Size consistency of a 2-RDM bound: 4 electrons in 4 orbitals of sulfine with its C–S bond stretched to 1.85 Å, far from a copy

A. Sulfine (CH₂OS, SMILES C=S=O), with its C–S bond stretched from 1.63 to 1.85 Å. Bond lengths in Å: S–O 1.46. We keep 4 electrons in 4 localized RHF/cc-pVDZ orbitals, and freeze the other 28. Filled in the mean field: 1 = σ(C–S), 2 = π(C–S). Empty: 3 = π*(C–S–O), 4 = σ*(C–S).

B is a copy of A, with orbitals 5, 6, 7 and 8.

H = Σ h_pq E_pq + ½ Σ (pq|rs)(E_pq E_rs − δ_qr E_ps), where E_pq = a_p†a_q + b_p†b_q, and a and b annihilate up and down electrons. Our bounds are for this finite model, defined by these rounded integrals, with h_pq = h_qp, (pq|rs) = (qp|rs) = (rs|pq) and all others zero. All energies are in millihartree.
h11 = −2168, h22 = −1620, h33 = −1370, h44 = −1369, h55 = −2168, h66 = −1620, h77 = −1370, h88 = −1369, h14 = −36, h23 = −31, h58 = −36, h67 = −31
(11|11) = 618, (11|22) = 425, (11|33) = 406, (11|44) = 516, (22|22) = 388, (22|33) = 373, (22|44) = 393, (33|33) = 401, (33|44) = 399, (44|44) = 484, (55|55) = 618, (55|66) = 425, (55|77) = 406, (55|88) = 516, (66|66) = 388, (66|77) = 373, (66|88) = 393, (77|77) = 401, (77|88) = 399, (88|88) = 484
(12|12) = 43, (13|13) = 16, (14|14) = 124, (23|23) = 111, (24|24) = 21, (34|34) = 24, (56|56) = 43, (57|57) = 16, (58|58) = 124, (67|67) = 111, (68|68) = 21, (78|78) = 24
(11|14) = 35, (11|23) = 24, (22|14) = −2, (22|23) = −10, (33|14) = 34, (33|23) = 32, (44|14) = 30, (44|23) = 15, (55|58) = 35, (55|67) = 24, (66|58) = −2, (66|67) = −10, (77|58) = 34, (77|67) = 32, (88|58) = 30, (88|67) = 15
(12|13) = 7, (12|24) = −5, (12|34) = 28, (13|24) = 16, (13|34) = 7, (14|23) = 90, (56|57) = 7, (56|68) = −5, (56|78) = 28, (57|68) = 16, (57|78) = 7, (58|67) = 90

A and B are so far apart that they don't interact, but we treat them as one system, so N = 8. Does the error of a lower bound add over the two, and how cheaply can we bound the energy E of the lowest singlet to within 0.1, using no density matrix that covers a whole molecule? The variational 2-RDM (two-electron reduced density matrix) lower bound, or bootstrap, is a semidefinite program. Its unknowns are the one- and two-body moments (expectation values), and it minimizes ⟨H⟩ under conditions that the true state meets. The moments that it finds, the minimizer, need not be those of any state. They can be taken real, and averaged over spin rotations, the changes of orbitals' signs that leave H unchanged and a common phase of A's orbitals. We start with the sum rules ⟨N⟩ = 8, ⟨E_pq N⟩ = 8⟨E_pq⟩ and ⟨S²⟩ = 0, and with ⟨O†O⟩ ≥ 0 for every O that removes two electrons (the P condition), adds two (Q) or moves one (G). At each step we try further conditions, going on to larger ones, up to a limit, if none gains much. We shortlist them by their results, and from that list keep the cheapest that meets the target, or else the cheapest that gains at least three quarters as much as the best.

For orbital 1, say, α1 = a1†a1, β1 = b1†b1, α1′ = 1 − α1, n1 = E11, m1 = 2 − n1, S1 is its spin, and z1, s1 and d1 project on zero, single and double occupation. A configuration lists the number of electrons in each orbital. The upper bound comes from a trial state, here the lowest singlet eigenvector, at −10013.633. Its main configurations, with their weights rounded down, are 22002200 89.0%, 20202200 3.1%, 22002020 3.1%, 11112200 1.3%, 22001111 1.3%, 02022200 0.53%. Numbers are computed in floating point unless they are called proved. Proved bounds are rounded outwards. Unproved energies and gains can be off by 1 in their last digit, as we round them so that they add up. Working uses the printed numbers, an expectation value given without working uses the unrounded moments, and a 0 may be a small number rounded.

The best way to share the electrons is A with 4 electrons and spin 0, at −5006.8165, and B with 4 electrons and spin 0, at −5006.8165. On each alone, P, Q and G leave gaps of 1.412 and 1.412, which add up to 2.824. H has no terms that link A and B, so equally good minimizers can differ in the moments that do, and a difference or violation there may cost no energy.

Step 1. P, Q and G give −10016.942, which leaves a gap of 3.309. We show a few of the moments, rounded, in units of 10⁻⁴. We mostly pick ones that differ a lot from the trial state's, or that a test below depends on.
moment | meaning | trial state | minimizer
d4 | σ*(C–S) of A doubly occupied | 68 | 81
m2n8 | holes in π(C–S) of A times electrons in σ*(C–S) of B | 24 | 228
m5n8 | holes in σ(C–S) of B times electrons in σ*(C–S) of B | 396 | 447
m6n8 | holes in π(C–S) of B times electrons in σ*(C–S) of B | 187 | 210
n4m6 | electrons in σ*(C–S) of A times holes in π(C–S) of B | 24 | 228
E41E32 | electrons from σ(C–S) of A to σ*(C–S) of A and from π(C–S) of A to π*(C–S–O) of A | −2140 | −2250
E85E76 | electrons from σ(C–S) of B to σ*(C–S) of B and from π(C–S) of B to π*(C–S–O) of B | −2140 | −2250
Against the trial state, the minimizer changes the terms of H that move no electrons by +5.79. Among the others, it saves most on moving two electrons from σ(C–S) of A and π(C–S) of A to π*(C–S–O) of A and σ*(C–S) of A (−2.31), then two electrons from σ(C–S) of B and π(C–S) of B to π*(C–S–O) of B and σ*(C–S) of B (−2.31), then a pair from σ(C–S) of A to σ*(C–S) of A (−1.22).
With K = n3 + n4 + n7 + n8 electrons excited, ⟨K(K − 1)⟩/⟨K⟩ would be 1 for double excitations alone. It is 1.14 in the trial state and 1.63 in the minimizer, whose excitations come in larger bunches.

From the trial state to the minimizer, A's mean number of electrons goes 4.0000 → 4.0000, its variance 0.0000 → 0.0000 and its squared spin 0.0000 → 0.0024. A's energy changes by −1.6545, and B's by −1.6545.

At each step we separately build a bound on each molecule's own energy, and may reserve a numbered test for one of them, even if other kinds of test promise more. To find the other numbered tests, we scan thousands of simple inequalities at the minimizer, and pick a few that it breaks, favouring short ones with a large estimated gain.

(1) X = α5′ + α6′ − α8 takes integer values, so X(X − 1) ≥ 0.
⟨½X(X − 1)⟩ = ⟨α8 + α5′α6′ − α5′α8 − α6′α8⟩ = 147 + 26 − 141 − 39 = −7, which is impossible. The trial state gives 0.

(2) W = 3 S1·S4 + 2 S3·S4 vanishes unless σ*(C–S) of A has an unpaired electron. If only orbital 1 has one too, W ≥ −9/4, and if only 3 has, W ≥ −3/2. If both have, W is 5/4 in the quartet and −5/4 ± ½√7 in the doublets. So, rounding down, W ≥ −(21/8) s4.
⟨(21/8) s4 + 3 S1·S4 + 2 S3·S4⟩ = (21/8)(131) + 3(−88) + 2(−75) ≈ −70, which is impossible. The trial state gives 9.5.

(3) Let F be the part of H on molecule B.
Diagonalizing it for each number of electrons and spin that can occur there, and rounding down to eighths, shows that F is at least: (0, 0) 0, (1, ½) −2169.625, (2, 0) −3730.625, (2, 1) −3413, (3, ½) −4553.5, (3, 3/2) −4124.125, (4, 0) −5006.875, (4, 1) −4858.75, (4, 2) −4354, (5, ½) −4921.5, (5, 3/2) −4563, (6, 0) −4453.625, (6, 1) −4232.5, (7, ½) −3368.5, (8, 0) −1793.
With X = n5 + n6 + n7 + n8 − 4 and T = S5 + S6 + S7 + S8, it follows that F ≥ L = −5007 − 184 X + 214 X² + 74 T². This is a subsystem constraint.
As plain numbers, the minimizer has ⟨F⟩ = −5008.47, ⟨X⟩ = 0, ⟨X²⟩ = 0 and ⟨T²⟩ = 0.0024, so ⟨F − L⟩ = −5008.47 + 5007 + 184(0) − 214(0) − 74(0.0024) ≈ −1.65, which is impossible. The trial state gives 0.18.

Erdahl's T1 condition is ⟨O†O + OO†⟩ ≥ 0 for any sum O of products of three annihilators. The three-body terms cancel. T2 is like T1, but for products of a creator followed by two annihilators. T2′ extends T2 by letting each of its two squares add its own single annihilators, on any of the same orbitals, to O. Braces limit O to some orbitals. Three sets in braces give the orbitals for each of O's three factors. Doublet or quartet limits O to that spin. We can ask that a few orbitals have a positive reduced density matrix, with only the electron numbers and spins that the other orbitals can complete. Its higher moments are new unknowns, shared with any other condition on those orbitals.
A condition's cost is its number of Lagrange multipliers: one for an equation or inequality, and r(r + 1)/2 for each spin block with r rows, which makes 6304 for P, Q and G. Its least eigenvalue is that of its matrix at the current minimizer, in the moments' units, with a row for each distinct product of operators. Its gain is the rise in the bound when we add it and solve again. A density matrix has a row for each allowed state. Higher moments are chosen to make the least eigenvalue as large as possible, even where kept conditions share them.
We usually include T1 or T2 on one whole molecule, drawn at random. To search for good orbitals for another condition, we estimate the gains of many choices, solve with up to three of the most promising, and list the best. Other candidates may just take the orbitals of a numbered test. In all we solve with 14 conditions, and list 9.
condition | cost | least eigenvalue | gain
(3) alone | 1 | – | 1.553
(1) alone | 1 | – | 0.104
density matrix of {1,3,4} | 105 | −1.6 | 0.499
density matrix of {5,6,8} | 105 | −1.3 | 0.514
doublet T1 on {5,6,7}{5,6,7}{5,7,8} | 153 | −34 | 0.967
quartet T1 on {1,2,4,5,6,8} | 210 | −7.6 | 0.209
T2 on {1,3,4} | 423 | −20 | 0.340
T2′ on {1,3,4}†{1,2}{1,4} | 480 | −17 | 0.593
T2 on {1,2,3,4} | 2380 | −47 | 1.345
We keep (3) alone, and the gap falls to 1.756.

Step 2.
moment | meaning | trial state | minimizer
z1 | σ(C–S) of A empty | 65 | 72
m2m6 | holes in π(C–S) of A times holes in π(C–S) of B | 73 | 636
n3m6 | electrons in π*(C–S–O) of A times holes in π(C–S) of B | 72 | 629
S2·S4 | spin correlation of π(C–S) of A and σ*(C–S) of A | 33 | 41
E85² | a pair from σ(C–S) of B to σ*(C–S) of B | −1564 | −1867
⟨K(K − 1)⟩/⟨K⟩ is 2.20, against 1.14 in the trial state.

A's mean number of electrons goes 4.0000 → 3.9995, its variance 0.0000 → 0.0000 and its squared spin 0.0000 → 0.0007. A's energy changes by −1.533, and B's by −0.223.

(4) The spin of σ(C–S) of A can't pair fully with π(C–S) of A and σ*(C–S) of A at once. They have spin j ≤ 1, and its product with a spin ½ is at least −(j + 1)/2. So S1·(S2 + S4) ≥ −s1.
⟨s1 + S1·S2 + S1·S4⟩ = 147 + (−71) + (−87) = −11, which is impossible. The trial state gives 2.

(5) The spin of π(C–S) of A can couple to σ*(C–S) of A only while that holds one electron, and S2·S4 is −¾ in a singlet and ¼ in a triplet. So S2·S4 ≤ ¼ s4.
⟨¼ s4 − S2·S4⟩ = ¼(138) − 41 = −6.5, which is impossible. The trial state gives 2. Mixing in 6.5/8.5 ≈ 76% of the trial state would repair it, so alone it can close at most that much of the gap.

The Brillouin conditions are ⟨[H, E_pq]⟩ = 0, which holds in any eigenstate.
We solve with 15 conditions, and list 10.
condition | cost | least eigenvalue | gain
(5) alone | 1 | – | 0.034
Brillouin conditions | 28 | – | 0.000
quartet T1 on {1,2,3,4,7} | 55 | −5.8 | 0.138
(5) for every choice of orbitals | 56 | – | 0.040
density matrix of {1,2,4} | 105 | −1.2 | 0.420
doublet T1 on {1,2}{3,4}{1,2,4} | 105 | −23 | 0.643
T2′ on {2,3,4}†{1,2}{1,2} | 216 | −11 | 0.396
T2 on {1,3,4} | 423 | −16 | 0.238
T2 on {5,6,7,8} | 2380 | −66 | 0.001
T2 on {1,2,3,4} | 2380 | −44 | 1.254
We keep T2 on {1,2,3,4}, and the gap falls to 0.502.

Step 3. The unit is now 10⁻⁵.
moment | meaning | trial state | minimizer
m2m6 | holes in π(C–S) of A times holes in π(C–S) of B | 729 | 6186
m5n8 | holes in σ(C–S) of B times electrons in σ*(C–S) of B | 3961 | 5511
m6n7 | holes in π(C–S) of B times electrons in π*(C–S–O) of B | 15314 | 18976
n3m6 | electrons in π*(C–S–O) of A times holes in π(C–S) of B | 723 | 6031
E85² | a pair from σ(C–S) of B to σ*(C–S) of B | −15635 | −18681
⟨K(K − 1)⟩/⟨K⟩ is 2.18, against 1.14 in the trial state.

A's mean number of electrons goes 4.0000 → 4.0013, its variance 0.0000 → 0.0001 and its squared spin 0.0000 → 0.0001. A's energy changes by −0.566, and B's by +0.064.

(6) X = m5 + m6 − n7 − n8, or 4 less the electrons in molecule B, takes integer values, so X² ≥ X.
⟨X⟩ = ⟨m5 + m6 − n7 − n8⟩ = 3539 + 10346 − 10171 − 3590 = 124
⟨X²⟩ = ⟨m5 + m6 + n7 + n8 + 2 z5 + 2 z6 + 2 d7 + 2 d8 + 2 m5m6 − 2 m5n7 − 2 m5n8 − 2 m6n7 − 2 m6n8 + 2 n7n8⟩ = 3539 + 10346 + 10171 + 3590 + 2(966) + 2(4473) + 2(4324) + 2(1053) + 2(2630) − 2(2525) − 2(5511) − 2(18976) − 2(2851) + 2(2597) = 6
⟨½X(X − 1)⟩ = ½(6) − ½(124) = −59, which is impossible. The trial state gives 0.

We solve with 23 conditions, and list 12. From a long list like this one we also drop some at random, but never the best of all.
condition | cost | least eigenvalue | gain
(6) alone | 1 | – | 0.103
doublet T1 on {5,6}{5,6}{6,7,8} | 55 | −366 | 0.000
quartet T1 on {1,2,3,4,7} | 55 | −2.4 | 0.005
doublet T1 on {1,2}{3,4}{1,2,4} | 105 | −0.71 | 0.001
density matrices of {5,6,7}, {5,6,8}, {5,7,8} and {6,7,8} | 420 | −27 | 0.000
quartet T2 on {5,6,7}†{1,6,7,8}{5,6,7,8} | 465 | −390 | 0.000
T2′ on {7,8}†{5,6}{6,7,8} | 520 | −487 | 0.000
T1 on {1,5,6,7,8} | 875 | −413 | 0.000
density matrix of {1,6,7,8} | 945 | −6.6 | 0.000
density matrices of {1,6,7,8} and {4,6,7,8} | 1890 | −6.6 | 0.000
T2 on {5,6,7,8} | 2380 | −671 | 0.053
T2′ on {1,2,3,4} | 2928 | −36 | 0.262
The last addition has cut the gain of quartet T1 on {1,2,3,4,7} from 0.138 to 0.005. We keep T2′ on {1,2,3,4}, and the gap falls to 0.240.

Step 4.
moment | meaning | trial state | minimizer
z6 | π(C–S) of B empty | 3484 | 4469
m2m6 | holes in π(C–S) of A times holes in π(C–S) of B | 729 | 6086
m6n7 | holes in π(C–S) of B times electrons in π*(C–S–O) of B | 15314 | 19045
n3m6 | electrons in π*(C–S–O) of A times holes in π(C–S) of B | 723 | 6043
E85² | a pair from σ(C–S) of B to σ*(C–S) of B | −15635 | −18748
Against the trial state, the minimizer changes the terms of H that move no electrons by +10.305. Among the others, it saves most on moving a pair from σ(C–S) of B to σ*(C–S) of B (−3.860), then a pair from π(C–S) of B to π*(C–S–O) of B (−3.848), then two electrons from σ(C–S) of B and π(C–S) of B to π*(C–S–O) of B and σ*(C–S) of B (−3.474).
⟨K(K − 1)⟩/⟨K⟩ is 2.19, against 1.14 in the trial state.

A's mean number of electrons goes 4.0000 → 4.0000, its variance 0.0000 → 0.0000 and its squared spin 0.0000 → 0.0000. A's energy changes by −0.049, and B's by −0.191.

(7) This tests the amplitude for moving two electrons from π(C–S) of B and π*(C–S–O) of B to σ(C–S) of B and σ*(C–S) of B with the T2 operators u = b6†a5a6, v = b8†a6a7 and w = b7†a5a7, writing (u,v) for ⟨u†v + vu†⟩.
(u,u) = ⟨α5α6β6′ + α5′α6′β6⟩ = ⟨β6′ + α5′α6′ − α5′β6′ − α6′β6′⟩ = 5161 + 412 − 900 − 4469 = 204
(v,v) = ⟨α6α7β8′ + α6′α7′β8⟩ = ⟨α7 − α6′α7 + α6′β8 − α7β8⟩ = 5112 − 5032 + 879 − 899 = 60
(w,w) = ⟨α5α7β7′ + α5′α7′β7⟩ = ⟨α7 − α5′α7 + α5′β7 − α7β7⟩ = 5112 − 491 + 787 − 4378 = 1030
(u,v) = ⟨a5†b8†b6a7⟩ = −219
(u,w) = ⟨−a6†b7†b6a7⟩ = −542
(v,w) = ⟨−a5†b8†b7a6⟩ = 296
For O = 5u + 3v + 2w, (O,O) = 25(204) + 9(60) + 4(1030) + 30(−219) + 20(−542) + 12(296) = −4098, which is impossible. The trial state gives 907.

(8) This tests the amplitude for moving two electrons from π(C–S) of B and π*(C–S–O) of B to σ(C–S) of B and σ*(C–S) of B with the T1 operators u = a6a7b8, v = a5a8b8 and w = a6b7a8.
(u,u) = ⟨α6α7β8 + α6′α7′β8′⟩ = ⟨α6′ − α6′α7 − α6′β8 + α7β8⟩ = 5161 − 5032 − 879 + 899 = 149
(v,v) = ⟨α5α8β8 + α5′α8′β8′⟩ = ⟨α5′ − α5′α8 − α5′β8 + α8β8⟩ = 1762 − 1684 − 1084 + 1063 = 57
(w,w) = ⟨α6β7α8 + α6′β7′α8′⟩ = ⟨α6′ − α6′β7 − α6′α8 + β7α8⟩ = 5161 − 4490 − 541 + 899 = 1029
(u,v) = ⟨a5†a8†a7a6⟩ = −76
(u,w) = ⟨−a7†b8†b7a8⟩ = −488
(v,w) = ⟨−a5†b8†b7a6⟩ = 296
For O = 5u − 3v + 3w, (O,O) = 25(149) + 9(57) + 9(1029) − 30(−76) + 30(−488) − 18(296) = −4189, which is impossible. The trial state gives 907.

We solve with 11 conditions, and list 10.
condition | cost | least eigenvalue | gain
(6) alone | 1 | – | 0.000
(8) with any coefficients | 6 | −97 | 0.000
T1 on {5,6,7,8} | 220 | −420 | 0.000
quartet T1 | 1596 | −0.97 | 0.001
density matrices of {2,6,7,8} and {3,6,7,8} | 1890 | −9.3 | 0.000
T2 on {5,6,7,8} | 2380 | −673 | 0.009
T2 on {1,5,6,7,8}†{1,5,6,8}{5,6,7,8} | 7945 | −661 | 0.000
all of T1 | 15792 | −420 | 0.001
T2 on {1,2,5,6,7,8}†{1,5,6,7,8}{2,5,6,7,8} | 25005 | −1144 | 0.009
T2′ on {1,3,5,6,7,8} | 30201 | −1623 | 0.129
We keep T2′ on {1,3,5,6,7,8}, and the gap falls to 0.111.

In one more step we solve with 6 conditions, but find none that narrows the gap, so we stop.

In place of our additions, the density matrices of {1,2,3,4} and {5,6,7,8} would treat each molecule exactly, cost 1890 and leave 0.000. Since H conserves A's number of electrons, we could also fix it with further sum rules, and take the least of the bounds for all possible numbers. For those nearest the trial state's, P, Q and G alone then give −9477.628 for 3, −10016.929 for 4 and −9477.628 for 5.

Our four additions cost 35510, and fall short of the target. Leaving out each addition in turn would lose 0.000, 0.000, 0.218 and 0.129. For comparison, P, Q and G would leave 1.105 with all of T1 at a cost of 15792, or 0.111 with all of T2′ at a cost of 164856.

For the conditions that we kept, the Lagrange multipliers write H as a constant plus terms with nonnegative expectation values (a sum-of-squares certificate, too long to print). Rounding them and the trial state, checking in exact arithmetic and rounding the result outwards proves −10013.745 ≤ E ≤ −10013.633.
Evaluating the certificate in the trial state shows where the remaining gap is, rounded so as to add up: 0.050 in G, 0.030 in T2′ on {1,2,3,4} and 0.031 in T2′ on {1,3,5,6,7,8}. The other conditions have under 0.001 each.